Ground-state conditions on ⟨Z⟩ for the spin-1/2 XYZ model in a field on the star lattice, J = (1, 1), η = 0.5, Δ = −0.3, h = 0.5

Spins 1/2 with Pauli matrices X, Y, Z sit on the infinite star lattice (3.12²). Its 2D cell has six sites (A1 to A6), and A6(0,−1) is A6 shifted by (0,−1) cells. Each cell's nine bonds form two symmetry classes:
class 1, J₁ = 1: A1–A2, A1–A3, A2–A3, A4–A5, A4–A6, A5–A6 (making triangles)
class 2, J₂ = 1: A1–A6(0,−1), A2–A4, A3–A5(−1,0) (making dimers)
H = Σ J (XᵢXⱼ + η YᵢYⱼ + Δ ZᵢZⱼ) − h Σ Zᵢ counts each bond once, with η = 0.5, Δ = −0.3 and h = 0.5. Bound m, the mean of ⟨Z⟩ over the sites, from both sides, for every periodic state that has the least energy per site, e.

Bounds and ranges are rounded outwards (lower ends down, upper ends up). Widths and percentages come from the printed numbers.

Let x₁, x₂ be the means of ⟨XX⟩ over each class, y₁, y₂ those of ⟨YY⟩ over each class, z₁, z₂ those of ⟨ZZ⟩ over each class and m that of ⟨Z⟩ over the sites. Then e = x₁ + 0.5 x₂ + 0.5 y₁ + 0.25 y₂ − 0.3 z₁ − 0.15 z₂ − 0.5 m. A ground state is stationary, ⟨[H, O]⟩ = 0 for any local O. It is also stable, ⟨P†[H, P]⟩ ≥ 0, as no local operator P can lower its energy (Bratteli–Kishimoto–Robinson). Both conditions are linear in the state, so they survive averaging over symmetries.

Call A1 site 0 and its neighbours A2, A3, A6(0,−1) sites 1 to 3. Then
  [H, X₀]/2i = −0.5 Y₀ − 0.3 Y₀Z₁ − 0.3 Y₀Z₂ − 0.3 Y₀Z₃ − 0.5 Z₀Y₁ − 0.5 Z₀Y₂ − 0.5 Z₀Y₃
  [H, Y₀]/2i = 0.5 X₀ + 0.3 X₀Z₁ + 0.3 X₀Z₂ + 0.3 X₀Z₃ + Z₀X₁ + Z₀X₂ + Z₀X₃
For P = aX₀ + ibY₀, stability reads a²(0.5 m + 0.6 z₁ + 0.3 z₂ − y₁ − 0.5 y₂) + 2ab(−0.5 − 0.9 m) + b²(0.5 m + 0.6 z₁ + 0.3 z₂ − 2x₁ − x₂) ≥ 0 for all real a and b. In particular a = ±b gives −0.8 m + 1.2 z₁ + 0.6 z₂ − y₁ − 0.5 y₂ − 2x₁ − x₂ − 1 ≥ 0 and 2.8 m + 1.2 z₁ + 0.6 z₂ − y₁ − 0.5 y₂ − 2x₁ − x₂ + 1 ≥ 0.
Stationarity of Y₀X₁, with equivalent strings merged and A4 as site 4, is
  0.5 m + 0.5 x₁ − 0.5 y₁ + 1.3 ⟨X₀X₁Z₂⟩ + 0.3 ⟨X₀X₁Z₃⟩ − 0.8 ⟨Y₀Y₁Z₂⟩ − 0.3 ⟨Y₀Y₁Z₄⟩ − 0.5 ⟨Y₀Z₁Y₄⟩ + ⟨Z₀X₁X₃⟩ = 0.

Any state bounds e from above. These repeat a unit along the given cell vectors, perhaps with commuting or disjoint gates on top, so that interval arithmetic can evaluate them on the infinite lattice.
optimized unit | repeated by | e ≤
six unentangled spins | (1,0) (0,1) | −1.0425
six spins with 9 commuting gates exp(−iθSᶻSᶻ), one a bond, in local axes | (1,0) (0,1) | −1.0484
one 15-site and one 9-site cluster | (2,−4) (1,0) | −1.0524
one 15-site and one 9-site cluster joined by five 4-site gates | (2,−4) (1,0) | −1.0540

The matrix ⟨P†Q⟩ over any list of operators is positive semidefinite in every state. A ground state averaged over symmetries keeps its energy, so entries can be equated under translations and 12 point operations, and many vanish or coincide by spin symmetries and time reversal. Optimizing over the remaining entries, or moments, is a semidefinite program, whose dual certificate is verified in interval arithmetic. The list is centred on A1, with 1 included, and reach is the sum of an operator's sites' distances from the centre, in bonds. This positivity uses X, Y, Z to reach 4 (66); H's own bond strings to reach 6 (51); other Pauli strings on bonds to reach 4 (54); products of spins two steps apart to reach 3 (72). Stability uses X, Y, Z to reach 3 (42); bond strings to reach 2 (36). The equations come from those short products O of two listed operators whose commutator needs no new moment. Each row minimizes and maximizes m, and also e where no trial energy is assumed.
row | constraints | moments | equations | m | width, of the possible 2 | e | seconds for m
1 | positivity, and e at most the unentangled state's | 1104 | 0 | 0.523 to 0.928 | 20% | ≥ −1.0622 | 2
2 | positivity, and e at most the best trial state's | 1104 | 0 | 0.635 to 0.882 | 12% | ≥ −1.0622 | 2
3 | positivity and stationarity, with no trial state | 1104 | 46 | −0.899 to 0.905 | 90% | −1.0621 to 1.6637 | 1
4 | row 3, and stability for P on one site | 1104 | 46 | −0.899 to 0.905 | 90% | −1.0621 to 0.1389 | 2
5 | row 3, and stability for sums of one-site operators | 1138 | 52 | −0.321 to 0.899 | 61% | −1.0621 to −0.1859 | 2
6 | row 5, with bond strings in those sums | 1429 | 101 | 0.437 to 0.888 | 23% | −1.0621 to −0.9666 | 6
7 | row 6 without stationarity | 1429 | 0 | 0.285 to 0.904 | 31% | −1.0622 to −0.9303 | 4
8 | row 6, and e at most the best trial state's | 1429 | 101 | 0.647 to 0.846 | 10% | ≥ −1.0621 | 5
9 | row 8 with longer lists | 3455 | 234 | 0.665 to 0.834 | 8.5% | ≥ −1.0611 | 52

Row 9 takes X, Y, Z to reach 5 (102); H's own bond strings to reach 8 (81); other Pauli strings on bonds to reach 6 (102); three-spin products to reach 2 (81) for positivity and X, Y, Z to reach 4 (66) for stability. The trial energy alone (row 2) leaves a window of 0.247, stability and stationarity alone (row 6) leave 0.451, and together (row 8) they leave 0.199. With no wavefunction at all, the conditions prove e ≤ −0.9666, which is weaker than even the unentangled state.

The rows' certificates aren't printed. Row 9 gives the best lower bound on e, and a trial state the best upper one. So −1.0611 ≤ e ≤ −1.0540, which is 0.0115 to 0.0186 below the unentangled state's −1.0425. Diagonalizing 12 sites with periods (1,0) (1,−2) gives an uncertified −1.0619, which the lower bound rules out for the infinite lattice.
The result is 0.665 ≤ m ≤ 0.834, from row 9. The unentangled state has 0.672, and the best trial state has 0.733. Row 8 also bounds other symmetry-averaged means:
mean | proved range
x₁ | −0.254 to −0.191
x₂ | −0.612 to −0.432
y₁ | −0.027 to 0.117
XX on A1–A4 (2 steps apart) | 0.166 to 0.257
XX on A1–A5 (3 steps apart) | −0.581 to 0.328
XX on A1–A2(0,−1) (3 steps apart) | −0.264 to −0.119

At other fields, row 6 needs no trial state to give:
h | m | e | width of e's range, relative to its lower end
0.1 | −0.482 to 0.714 | −0.9361 to −0.4483 | 52%
0.3 | −0.131 to 0.825 | −0.9512 to −0.6411 | 33%
0.7 | 0.814 to 0.925 | −1.2303 to −1.2058 | 2.0%
0.9 | 0.916 to 0.949 | −1.4137 to −1.4056 | 0.57%
1.3 | 0.969 to 0.973 | −1.7969 to −1.7958 | 0.061%